Temple's inequality for the spin-1/2 XXZ model on a tree of five sites

The bonds ⟨ij⟩ are 1–2, 2–3, 2–4, 4–5. H = Σ J [SᵢˣSⱼˣ + SᵢʸSⱼʸ + Δ SᵢᶻSⱼᶻ], in the sector whose total Sᶻ is N below its maximum. Enclose the lowest eigenvalue E₀ for
  (a) N = 2; J = 4; Δ = 1
  (b) N = 2; J = 4; Δ = 2

Bounds on energies and overlaps are rounded outwards (lower ones down, upper ones up). Percentages come from the rounded numbers as printed.

(a) Turn sites 2 and 5 by π about z, which reverses the sign of the transverse terms (Marshall). No off-diagonal element is positive, so by Perron–Frobenius some ground state is nonnegative and has every symmetry. Up to the site permutation (1 3), the amplitudes (with their weights) are ψ₁ on ↓↓↑↑↑ (2), ψ₂ on ↓↑↓↑↑ (1), ψ₃ on ↓↑↑↓↑ (2), ψ₄ on ↓↑↑↑↓ (2), ψ₅ on ↑↓↑↓↑ (1), ψ₆ on ↑↓↑↑↓ (1), ψ₇ on ↑↑↑↓↓ (1). The weight w counts the configurations that share an amplitude. H is symmetric for the squared norm Σ wψ², and ⟨H⟩ = Σ wψ(Hψ)/Σ wψ². On the amplitudes, H acts as
  (Hψ)₁ = −2ψ₂ − 2ψ₃
  (Hψ)₂ = −4ψ₁
  (Hψ)₃ = −2ψ₁ − 2ψ₃ − 2ψ₄ − 2ψ₅
  (Hψ)₄ = −2ψ₃ − 2ψ₆
  (Hψ)₅ = −4ψ₃ − 2ψ₅ − 2ψ₆
  (Hψ)₆ = −4ψ₄ − 2ψ₅ − 4ψ₆ − 2ψ₇
  (Hψ)₇ = −2ψ₆ + 2ψ₇

Delete row and column 6. What is left maps (1, 1, 2, 1, 2, 1) to (−6, −4, −12, −4, −12, 2), so none of its levels is below the smallest entry-by-entry ratio of the second vector to the first (Barta). By interlacing, the second level of these equations is at least β = −6. Then ⟨(H − E₀)(H − β)⟩ ≥ 0 gives E₀ ≥ ⟨H⟩ − σ²/(β − ⟨H⟩), for a state of variance σ² with ⟨H⟩ < β (Temple), while E₀ ≤ ⟨H⟩.

ψ = (1, 0, 2, 2, 3, 4, 1) has Hψ = (−4, −4, −16, −12, −22, −32, −6), and
  ⟨ψ|ψ⟩ = 2 + 8 + 8 + 9 + 16 + 1 = 44
  ⟨ψ|Hψ⟩ = −8 − 64 − 48 − 66 − 128 − 6 = −320
  ⟨Hψ|Hψ⟩ = 32 + 16 + 512 + 288 + 484 + 1024 + 36 = 2392
So ⟨H⟩ = −320/44 = −80/11 ≤ −7.2727 and σ² = 2392/44 − (320/44)² ≈ 1.4711. In terms of the three sums, Temple's bound is (β⟨ψ|Hψ⟩ − ⟨Hψ|Hψ⟩)/(β⟨ψ|ψ⟩ − ⟨ψ|Hψ⟩), so E₀ ≥ [−6·(−320) − 2392]/[−6·44 + 320] = −59/7 ≥ −8.4286.

ψ = (2, 1, 7, 6, 11, 15, 3) has Hψ = (−16, −8, −52, −44, −80, −112, −24), and
  ⟨ψ|ψ⟩ = 8 + 1 + 98 + 72 + 121 + 225 + 9 = 534
  ⟨ψ|Hψ⟩ = −64 − 8 − 728 − 528 − 880 − 1680 − 72 = −3960
  ⟨Hψ|Hψ⟩ = 512 + 64 + 5408 + 3872 + 6400 + 12544 + 576 = 29376
So ⟨H⟩ = −3960/534 = −660/89 ≤ −7.4157 and σ² = 29376/534 − (3960/534)² ≈ 0.0182. Then E₀ ≥ [−6·(−3960) − 29376]/[−6·534 + 3960] = −52/7 ≥ −7.4286. This state's squared overlap with the ground state is at least (β − ⟨H⟩)/(β − E₀) (Eckart), and so by the lower bound at least 0.990.

Hence −7.4286 ≤ E₀ ≤ −7.4157, a gap of 0.38% of the trial energy's depth below the best unsymmetrized configuration (at −4). Numerically (uncertified) E₀ ≈ −7.4186, so the lower bound has 78% of the slack.

(b) Now
  (Hψ)₁ = −2ψ₂ − 2ψ₃
  (Hψ)₂ = −4ψ₁
  (Hψ)₃ = −2ψ₁ − 4ψ₃ − 2ψ₄ − 2ψ₅
  (Hψ)₄ = −2ψ₃ − 2ψ₆
  (Hψ)₅ = −4ψ₃ − 4ψ₅ − 2ψ₆
  (Hψ)₆ = −4ψ₄ − 2ψ₅ − 8ψ₆ − 2ψ₇
  (Hψ)₇ = −2ψ₆ + 4ψ₇

Delete row and column 6. What is left maps (1, 1, 2, 1, 2, 1) to (−6, −4, −16, −4, −16, 4), so β = −8.

ψ = (0, 0, 1, 1, 2, 4, 1) has Hψ = (−2, 0, −10, −10, −20, −42, −4), and
  ⟨ψ|ψ⟩ = 2 + 2 + 4 + 16 + 1 = 25
  ⟨ψ|Hψ⟩ = −20 − 20 − 40 − 168 − 4 = −252
  ⟨Hψ|Hψ⟩ = 8 + 200 + 200 + 400 + 1764 + 16 = 2588
So ⟨H⟩ = −252/25 = −10.08 and σ² = 2588/25 − (252/25)² = 1.9136. Then E₀ ≥ [−8·(−252) − 2588]/[−8·25 + 252] = −11.

ψ = (1, 0, 4, 4, 8, 16, 2) has Hψ = (−8, −4, −42, −40, −80, −164, −24), and
  ⟨ψ|ψ⟩ = 2 + 32 + 32 + 64 + 256 + 4 = 390
  ⟨ψ|Hψ⟩ = −16 − 336 − 320 − 640 − 2624 − 48 = −3984
  ⟨Hψ|Hψ⟩ = 128 + 16 + 3528 + 3200 + 6400 + 26896 + 576 = 40744
So ⟨H⟩ = −3984/390 = −664/65 ≤ −10.2153 and σ² = 40744/390 − (3984/390)² ≈ 0.1177. Then E₀ ≥ [−8·(−3984) − 40744]/[−8·390 + 3984] = −1109/108 ≥ −10.2686. This state's squared overlap with the ground state is at least 0.976.

Hence −10.2686 ≤ E₀ ≤ −10.2153, a gap of 2.4% of the trial energy's depth below the best unsymmetrized configuration (at −8). Numerically E₀ ≈ −10.2245, so the lower bound has 83% of the slack.